A particle in a polyomino of 19 squares

· · · A B ·
· · C D E F
· G H I J K
L M N O P ·
Q · R S · ·

A to S are unit squares. Bound the lowest eigenvalue λ of the continuum −∇² in the lettered region, with ψ = 0 on its walls. Is the five-point finite-difference eigenvalue a bound here?

Bounds are rounded outwards (lower ones down, upper ones up). Gaps and percentages come from the printed bounds.

Enlarging the region lowers λ, so the enclosing 6×5 box gives λ ≥ π²(1/36 + 1/25) ≥ 0.6689. Rounding it into a disc of the same area 19 also lowers it (Faber–Krahn), so λ ≥ 2.4048²π/19 ≥ 0.9562. Along a wall-to-wall chord of length ℓ, the kinetic energy is at least π²/ℓ² per unit probability. Summed over the axis-parallel chords through a point, 1/ℓ² is 1/25 + 1/25 = 2/25 in I and O; 1/25 + 1/16 = 41/400 in D, H, J, N and P; 1/16 + 1/16 = 1/8 in C and E; 1/25 + 1/4 = 29/100 in A, G, K, L, M and S; 1/16 + 1/4 = 5/16 in B, F and R; 1/4 + 1 = 5/4 in Q. So λ ≥ 2π²/25 ≥ 0.7895.

The inscribed 3×3 rectangle CDEHIJNOP gives λ ≤ 2π²/9 ≤ 2.194. A better trial state mixes the normalized ground states of four rectangles, each extended by zero: u₁ on ABDEIJOP (2×4, level 3.085), u₂ on CDEFHIJK (4×2, level 3.085), u₃ on CDHINORS (2×4, level 3.085) and u₄ on GHIJMNOP (4×2, level 3.085). Where they overlap, (∫uᵢuⱼ, ∫∇uᵢ·∇uⱼ) is (0.720, 0.889) for u₁u₂ and u₃u₄; (0.240, −0.533) for u₁u₃ and u₂u₄; (0.360, 0.445) for u₁u₄ and u₂u₃. These are rounded to the safe side, and ψ = u₁ + u₂ + u₃ + u₄ has ∫ψ² ≥ 9.28 and ∫|∇ψ|² ≤ 15.544, so λ ≤ 1.675.

Hersch's method gives each shared edge its own number p, and adds p∫ψ² over that edge to the energy on one side and −p∫ψ² on the other, which changes nothing in total. Each square then separates into intervals with these Robin coefficients at their ends (∞ at walls), and λ is at least the lowest square's level. The table gives each interval's two coefficients and its ground state, with rounded constants and coordinates measured within the square, and adds up the exact levels, each rounded down.

square | x ends: ground state | y ends: ground state | level ≥
A | (∞, 0.12): sin(1.64x) | (−1.44, ∞): sinh(1.20(1−y)) | 2.701 − 1.442 = 1.259
B | (−0.12, ∞): sin(1.49(1−x)) | (−1.3, ∞): sinh(0.978(1−y)) | 2.221 − 0.956 = 1.265
C | (∞, −0.76): sin(0.828x) | (−0.8, ∞): sin(0.759(1−y)) | 0.686 + 0.576 = 1.262
D | (0.76, 0.19): cos(0.905x − 0.70) | (−0.34, 1.44): sin(0.666(1−y) + 0.43) | 0.819 + 0.442 = 1.261
E | (−0.19, 1.3): sin(0.789(1−x) + 0.55) | (−0.18, 1.3): sin(0.798(1−y) + 0.55) | 0.622 + 0.637 = 1.259
F | (−1.3, ∞): sinh(0.978(1−x)) | (−0.12, ∞): sin(1.49(1−y)) | −0.956 + 2.221 = 1.265
G | (∞, −1.34): sinh(1.05x) | (−0.05, ∞): sin(1.54(1−y)) | −1.093 + 2.366 = 1.273
H | (1.34, −0.32): sin(0.662x + 0.46) | (0.17, 0.8): cos(0.908y − 0.19) | 0.437 + 0.823 = 1.260
I | (0.32, 0.34): cos(0.791x − 0.38) | (0.33, 0.34): cos(0.796y − 0.39) | 0.625 + 0.634 = 1.259
J | (−0.34, 1.44): sin(0.666(1−x) + 0.43) | (0.78, 0.18): cos(0.907y − 0.71) | 0.442 + 0.821 = 1.263
K | (−1.44, ∞): sinh(1.20(1−x)) | (∞, 0.12): sin(1.64y) | −1.442 + 2.701 = 1.259
L | (∞, −2.23): sinh(2.17x) | (2.95, ∞): sin(2.45(1−y)) | −4.722 + 5.996 = 1.274
M | (2.23, −1.22): sinh(1.14x + 0.57) | (∞, 0.05): sin(1.60y) | −1.306 + 2.566 = 1.260
N | (1.22, −0.17): sin(0.786x + 0.57) | (1.3, −0.17): sin(0.807y + 0.56) | 0.617 + 0.652 = 1.269
O | (0.17, 0.78): cos(0.900x − 0.19) | (1.43, −0.33): sin(0.675y + 0.44) | 0.810 + 0.455 = 1.265
P | (−0.78, ∞): sin(0.795(1−x)) | (∞, −0.78): sin(0.795y) | 0.631 + 0.631 = 1.262
Q | (∞, ∞): sin(πx) | (∞, −2.95): sinh(2.93y) | 9.869 − 8.605 = 1.264
R | (∞, −0.11): sin(1.50x) | (∞, −1.3): sinh(0.978y) | 2.242 − 0.956 = 1.286
S | (0.11, ∞): sin(1.64(1−x)) | (∞, −1.43): sinh(1.19y) | 2.682 − 1.407 = 1.275

Hence λ ≥ 1.259, set by A, E, I and K. Subdividing tightens this. Each row below uses the optimal p on its grid for the lower bound, and Rayleigh–Ritz with piecewise biquadratic functions for the upper one. Graded parts grow as 1:3:5:… from both ends.

parts per side | numbers p | functions | lower | upper | gap/upper | time
1 | 26 | 53 | 1.263 | 1.417 | 11% | 10 ms
2 equal | 128 | 257 | 1.325 | 1.402 | 5.5% | 30 ms
4 equal | 560 | 1121 | 1.360 | 1.396 | 2.6% | 0.2 s
8 equal | 2336 | 4673 | 1.377 | 1.394 | 1.2% | 0.3 s
8 graded | 2336 | 4673 | 1.3837 | 1.3921 | 0.60% | 0.4 s
16 graded | 9536 | 19073 | 1.3894 | 1.3919 | 0.18% | 1.6 s

The certificate's 1.259 closes 69% of the gap between Faber–Krahn's 0.9562 and the upper bound 1.3919.

On a box, the five-point Laplacian always underestimates λ. On this region it gives, in floating point:

spacing | inner points | eigenvalue | verdict
1/2 | 53 | 1.4772 | too high
1/3 | 136 | 1.4453 | too high
1/4 | 257 | 1.4295 | too high
1/6 | 613 | 1.4145 | too high
1/8 | 1121 | 1.4076 | too high
1/12 | 2593 | 1.4011 | too high
1/16 | 4673 | 1.3982 | too high
1/24 | 10657 | 1.3956 | too high

So it is not a lower bound here.